Lattice gas on the breathing pyrochlore lattice, with V₁, V₂, V₄, W₁ and W₂

The infinite breathing pyrochlore lattice has sites (0,0,0), (2,2,0), (2,0,2), (0,2,2), repeated with periods (5,5,0), (5,0,5) and (0,5,5), with metric R² = x² + y² + z². Each site has an occupation n = 0 or 1, and H = Σ V nᵢnⱼ + Σ W nᵢnⱼnₖ, counting each pair once, with couplings labelled by symmetry class. W₁ acts on every image of the equilateral triangle (0,0,0), (2,2,0), (2,0,2) (1 per site). W₂ acts on every image of the equilateral triangle (−3,0,−3), (−3,−3,0), (0,0,0) (1 per site).

class | R² | example | pairs per site
1 | 8 | (0,0,0) to (2,2,0) | 3/2
2 | 18 | (−3,−3,0) to (0,0,0) | 3/2
4 | 50 | (0,0,0) to (−5,5,0) | 3

Bound the least energy per site E₀ at each density θ from 0 to 1, for (V₁, V₂, V₄, W₁, W₂) = (8, 4, −3, −2, 3), (12, −11, 10, −5, 1) and (20, 4, 1, −11, 2).

With spatial averages θ = ⟨n⟩, P = ⟨nᵢnⱼ⟩ and T = ⟨nᵢnⱼnₖ⟩, the energy per site is E = (3/2)V₁P₁ + (3/2)V₂P₂ + 3V₄P₄ + W₁T₁ + W₂T₂. An inequality that holds in every state of a small cluster can be averaged over all the cluster's symmetry images. That makes it a linear constraint on these moments in any configuration, periodic or not. Below, a, b, c, … are the values on a cluster's sites, in order, and brackets give the classes of their pairs. Coexisting domains of two structures attain the chord between their points (θ, E). Kanamori's method proves a chord to be E₀ by writing E minus the chord as a sum of nonnegative terms.

For (8, 4, −3, −2, 3), E = 12P₁ + 6P₂ − 9P₄ − 2T₁ + 3T₂. A search of periodic cells suggests these structures, with moments (θ, P₁, P₂, P₄, T₁, T₂):
I: the empty lattice; (0, 0, 0, 0, 0, 0); E = 0
II: particles only where x − z ≡ 3 mod 5 (4-site cell, space group R3m); (1/4, 0, 0, 1/4, 0, 0); E = −9/4
III: particles only where z ≡ 0 mod 5 (4-site cell, space group Imm2); (1/2, 1/6, 1/6, 1/2, 0, 0); E = −3/2
IV: vacancies only where x + y ≡ 4 mod 5 (4-site cell, space group R3m); (3/4, 1/2, 1/2, 3/4, 1/4, 1/4); E = 5/2
V: the full lattice; (1, 1, 1, 1, 1, 1); E = 10

On the pair a (0,0,0), b (−5,5,0) [in class 4], L₁ = ⟨b(1−a)⟩ = θ − P₄ ≥ 0.
On the equilateral triangle a (0,0,0), b (2,2,0), c (2,0,2) [all pairs in class 1; abc in T₁], ⟨ab(1−c) + ac(1−b) + bc(1−a)⟩ = 3P₁ − 3T₁, so L₂ = P₁ − T₁ ≥ 0.
Chord I–II is exact, as E + 9θ = 9L₁ + 2L₂ + 10P₁ + 6P₂ + 3T₂ ≥ 0.
On the regular tetrahedron a (0,−3,−3), b (−3,0,−3), c (−3,−3,0), d (0,0,0) [all pairs in class 2], the integer N = a+b+c+d has ⟨N⟩ = 4θ and ⟨N²⟩ = 4θ + 12P₂, so (N−1)(N−2) ≥ 0 gives L₃ = 1 − 4θ + 6P₂ ≥ 0.
On the regular tetrahedron a (0,0,0), b (2,2,0), c (2,0,2), d (0,2,2), add these lines, whose means follow the arrows:
  −4(a + b + c + d) → −16θ
  4(ab + ac + ad + bc + bd + cd) → 24P₁
  −3(abc + abd + acd + bcd) → −12T₁
Over 2⁴ states the least sum is −4, so L₄ = 1 − 4θ + 6P₁ − 3T₁ ≥ 0.
Chord II–III is exact, as E − (3θ − 3) = 9L₁ + L₃ + 2L₄ + 4T₁ + 3T₂ ≥ 0.
On (−3,0,−3), (−3,−3,0), (0,0,0) [all pairs in class 2; abc in T₂], L₅ = ⟨(1−a)(1−b)(1−c)⟩ = 1 − 3θ + 3P₂ − T₂ ≥ 0.
On the sites of L₂, L₆ = ⟨(1−a)(1−b)(1−c)⟩ = 1 − 3θ + 3P₁ − T₁ ≥ 0.
On the regular tetrahedron a (0,0,0), b (2,2,0), c (2,0,2), d (0,2,2) [all pairs in class 1], N = a+b+c+d has ⟨N⟩ = 4θ and ⟨N²⟩ = 4θ + 12P₁, so (N−2)(N−3) ≥ 0 gives L₇ = 3 − 8θ + 6P₁ ≥ 0.
On the regular tetrahedron a (0,−3,−3), b (−3,0,−3), c (−3,−3,0), d (0,0,0), add:
  a + b + c + d → 4θ
  −2(ab + ac + ad + bc + bd + cd) → −12P₂
  3(abc + abd + acd + bcd) → 12T₂
Over 2⁴ states the least sum is 0, so L₈ = θ − 3P₂ + 3T₂ ≥ 0.
Chord III–IV is exact, as E − (16θ − 19/2) = 9L₁ + (9/2)L₅ + 2L₆ + L₇ + (5/2)L₈ ≥ 0.
On (0,0,0), (2,2,0) [in class 1], L₉ = ⟨(1−a)(1−b)⟩ = 1 − 2θ + P₁ ≥ 0.
On the sites of L₅, ⟨a(1−b)(1−c) + b(1−a)(1−c) + c(1−a)(1−b)⟩ = 3θ − 6P₂ + 3T₂, so L₁₀ = θ − 2P₂ + T₂ ≥ 0.
Chord IV–V is exact, as E − (30θ − 20) = 9L₁ + 12L₅ + 2L₆ + 6L₉ + 15L₁₀ ≥ 0.

So at chemical potential μ the ground state has θ = 1/4 for −9 < μ < 3, θ = 1/2 for 3 < μ < 16 and θ = 3/4 for 16 < μ < 30. A linear program at fixed θ also bounds E₀, starting from the range that the one-site moment leaves each term alone (Fréchet's inequalities). The table gives its bound at the θ of II, III and IV as larger clusters are admitted, and the worst gap there, relative to the 31/8 by which III beats a random arrangement with the same θ, which has E = 19/8.

θ | 1/4 | 1/2 | 3/4 | gap
each term alone (Fréchet) | −11/4 | −11/2 | 3/2 | 103%
plus L on ≤ 3 sites | −9/4 | −3/2 | 5/2 | 0
plus L on ≤ 4 sites | −9/4 | −3/2 | 5/2 | 0

For (12, −11, 10, −5, 1), E = 18P₁ − (33/2)P₂ + 30P₄ − 5T₁ + T₂. The candidates are:
I: θ = 0, E = 0
VI: particles only at (0,−3,−3), (−3,0,−3), (−3,−3,0), (0,0,0), with periods (10,0,0), (0,10,0), (0,0,10) (16-site cell, space group P-43m); (1/4, 0, 1/4, 0, 0, 1/4); E = −31/8
VII: particles only where y ≡ 0, 7 mod 10 (8-site cell, space group P-4m2); (1/2, 1/6, 1/2, 1/6, 0, 1/2); E = 1/4
VIII: vacancies only at (0,−3,−3), (−3,0,−3), (−3,−3,0), (0,0,0), with periods (10,0,0), (0,10,0), (0,0,10) (16-site cell, space group P-43m); (3/4, 1/2, 3/4, 1/2, 1/4, 3/4); E = 89/8
V: θ = 1, E = 55/2

On (−3,−3,0), (0,0,0) [in class 2], L₁₁ = ⟨a(1−b)⟩ = θ − P₂ ≥ 0.
Chord I–VI is exact, as E + (31/2)θ = 5L₂ + L₁₀ + (29/2)L₁₁ + 13P₁ + 30P₄ ≥ 0.
On (−3,0,−3), (0,0,0), (−5,5,0) [ab in class 2; ac in a further class 3, with R² = 38; bc in 4], (b+c−a)(b+c−a−1) ≥ 0 gives θ − P₂ + P₄ − P₃ ≥ 0. On the tetrahedron a (0,0,0), b (−5,5,0), c (0,2,2), d (−5,0,5) [ac in 1; bc, cd in 3; ab, ad, bd in 4], N = a+b+c+d has ⟨N⟩ = 4θ and ⟨N²⟩ = 4θ + 2P₁ + 6P₄ + 4P₃, so (N−1)(N−2) ≥ 0 gives 1 − 4θ + P₁ + 3P₄ + 2P₃ ≥ 0. Adding these two with weights 2 and 1 cancels P₃ and leaves L₁₂ = 1 − 2θ + P₁ − 2P₂ + 5P₄ ≥ 0.
Chord VI–VII is exact, as E − ((33/2)θ − 8) = 2L₄ + L₁₀ + (5/2)L₁₁ + 6L₁₂ + T₁ ≥ 0.
On a (0,−3,−3), b (5,2,−3), c (0,0,0), d (2,2,0), e (5,−3,2), f (2,0,2), add:
  c + d + f − (a + b + e) → 0
  −(ac + bd + ef) → −3P₂
  ab + ae + be → 3P₄
  −cdf → −T₁
Over 2⁶ states the least sum is −1, so L₁₃ = 1 − 3P₂ + 3P₄ − T₁ ≥ 0.
On (−3,0,−3), (0,0,0), (−5,5,0) [ab in 2; ac in 3; bc in 4], (b+c−a)(b+c−a−1) ≥ 0 gives θ − P₂ + P₄ − P₃ ≥ 0. On the tetrahedron a (0,0,0), b (−5,5,0), c (0,2,2), d (−5,0,5) [ac in 1; bc, cd in 3; ab, ad, bd in 4], N = a+b+c+d has ⟨N⟩ = 4θ and ⟨N²⟩ = 4θ + 2P₁ + 6P₄ + 4P₃, so (N−2)(N−3) ≥ 0 gives 3 − 8θ + P₁ + 3P₄ + 2P₃ ≥ 0. Adding these two with weights 2 and 1 cancels P₃ and leaves L₁₄ = 3 − 6θ + P₁ − 2P₂ + 5P₄ ≥ 0.
Chord VII–VIII is exact, as E − ((87/2)θ − 43/2) = (65/18)L₆ + (1/3)L₇ + L₁₀ + (25/18)L₁₃ + (31/6)L₁₄ ≥ 0.
On the sites of L₁, L₁₅ = ⟨(1−a)(1−b)⟩ = 1 − 2θ + P₄ ≥ 0.
Chord VIII–V is exact, as E − ((131/2)θ − 38) = (1/6)L₆ + (35/2)L₉ + L₁₀ + (29/6)L₁₃ + (31/2)L₁₅ ≥ 0.
So θ = 1/4 for −31/2 < μ < 33/2, θ = 1/2 for 33/2 < μ < 87/2 and θ = 3/4 for 87/2 < μ < 131/2. At θ = 1/2 the linear program's bound, with Fréchet's inequalities always kept, drops from 1/4 to 1/12 without L₁₀. No other single L matters there.

For (20, 4, 1, −11, 2), E = 30P₁ + 6P₂ + 3P₄ − 11T₁ + 2T₂. The candidates are:
I: θ = 0, E = 0
IX: particles only at (5,2,−3), (0,0,0), (−3,5,2), (2,−3,5), with periods (10,0,0), (0,10,0), (0,0,10) (16-site cell, space group P2₁3); (1/4, 0, 0, 0, 0, 0); E = 0
X: particles only at (2,0,−8), (5,2,−3), (7,−3,0), (0,0,0), (−8,2,0), (12,2,0), (5,5,0), (0,−8,2), (0,2,2), (−3,5,2), (−3,0,7), (0,0,10), with periods (5,5,10), (−5,10,5), (10,10,−10) (36-site cell, space group P3₂); (1/3, 1/18, 1/18, 0, 0, 0); E = 2
XI: particles only where 2x + y ≡ 0, 1, 2, 9 mod 10 (8-site cell, space group C222₁); (1/2, 1/6, 1/6, 1/6, 0, 0); E = 13/2
XII: vacancies only at (0,0,−10), (0,2,−8), (−3,5,−8), (2,−3,−5), (10,−3,−3), (2,5,−3), (−3,−3,0), (0,0,0), (−8,2,0), (−5,5,0), (5,−3,2), (−8,0,2), (0,2,2), (7,5,2), (5,0,5), (7,2,5), (−3,0,7), (−5,2,7), (−3,−3,10), (2,2,10), (−5,5,10), (5,−3,12), (2,0,12), (0,5,15), with periods (0,10,0), (20,0,0), (10,0,20) (64-site cell, space group C222); (5/8, 3/8, 1/3, 7/24, 1/4, 1/8); E = 93/8
XIII: vacancies only at (5,2,−3), (0,0,0), (2,0,2), (−3,2,5), with periods (10,0,0), (0,10,0), (0,0,10) (16-site cell, space group P-42₁m); (3/4, 7/12, 1/2, 1/2, 1/2, 1/4); E = 17
V: θ = 1, E = 30

Chord I–IX is exact, as E = 11L₂ + 19P₁ + 6P₂ + 3P₄ + 2T₂ ≥ 0.
Chord IX–X is exact, as E − (24θ − 6) = L₃ + 5L₄ + 3P₄ + 4T₁ + 2T₂ ≥ 0.
On (0,0,0), (−5,5,0), (−5,0,5) [all pairs in class 4], (a+b+c−1)(a+b+c−2) ≥ 0 gives L₁₆ = 1 − 3θ + 3P₄ ≥ 0.
Chord X–XI is exact, as E − (27θ − 7) = L₃ + 5L₄ + L₁₆ + 4T₁ + 2T₂ ≥ 0.
Chord XI–XII is exact, as E − (41θ − 14) = L₄ + 4L₅ + 8L₆ + 2L₈ + L₁₆ ≥ 0.
On the tetrahedron a (0,0,0), b (−5,5,0), c (0,2,2), d (−5,0,5) [ac in 1; bc, cd in 3; ab, ad, bd in 4], N = a+b−c+d has ⟨N⟩ = 2θ and ⟨N²⟩ = 4θ − 2P₁ + 6P₄ − 4P₃, so (N−1)(N−2) ≥ 0 gives 1 − θ − P₁ + 3P₄ − 2P₃ ≥ 0. On the tetrahedron a (5,0,−5), b (0,−3,−3), c (5,−5,0), d (0,0,0) [bd in 2; ab, bc in 3; ac, ad, cd in 4], N = a+b+c+d has ⟨N⟩ = 4θ and ⟨N²⟩ = 4θ + 2P₂ + 6P₄ + 4P₃, so (N−2)(N−3) ≥ 0 gives 3 − 8θ + P₂ + 3P₄ + 2P₃ ≥ 0. Adding these two cancels P₃ and leaves L₁₇ = 4 − 9θ − P₁ + P₂ + 6P₄ ≥ 0.
On a (0,−5,−5), b (2,−3,−5), c (−5,0,−5), d (−3,2,−5), e (2,−5,−3), f (0,−3,−3), g (−3,0,−3), k (−5,2,−3), l (−5,−5,0), m (−3,−3,0), o (0,0,0), p (2,2,0), r (−3,−5,2), s (−5,−3,2), t (2,0,2), u (0,2,2), add:
  −3(f + g + m + o) − 5(a + b + c + d + e + k + l + p + r + s + t + u) → −72θ
  3(ab + ae + af + be + bf + cd + cg + ck + dg + dk + ef + gk + lm + lr + ls + mr + ms + op + ot + ou + pt + pu + rs + tu) → 72P₁
  −(fg + fm + fo + gm + go + mo) → −6P₂
  ac + al + bd + bp + cl + dp + er + et + ks + ku + rt + su → 12P₄
  −2(abe + abf + aef + bef + cdg + cdk + cgk + dgk + lmr + lms + lrs + mrs + opt + opu + otu + ptu) → −32T₁
  fgm + fgo + fmo + gmo → 4T₂
Over 2¹⁶ states the least sum is −24, so L₁₈ = 12 − 36θ + 36P₁ − 3P₂ + 6P₄ − 16T₁ + 2T₂ ≥ 0.
Chord XII–XIII is not proved: E − (43θ − 917/60) = (241/60)L₅ + (109/15)L₆ + (37/20)L₈ + (2/5)L₁₅ + (1/5)L₁₇ + (7/30)L₁₈ ≥ 0 falls 1/30 short, at moments (41/60, 83/180, 37/90, 11/30, 1/3, 11/60) for which no structure was found.
Chord XIII–V is exact, as E − (52θ − 22) = L₄ + 10L₅ + 8L₆ + 12L₁₀ + 3L₁₅ ≥ 0.
So θ = 1/4 for 0 < μ < 24, θ = 1/3 for 24 < μ < 27 and θ = 1/2 for 27 < μ < 41. This leaves out the structures next to an unproved chord.

The searches whose results were kept took 2 s.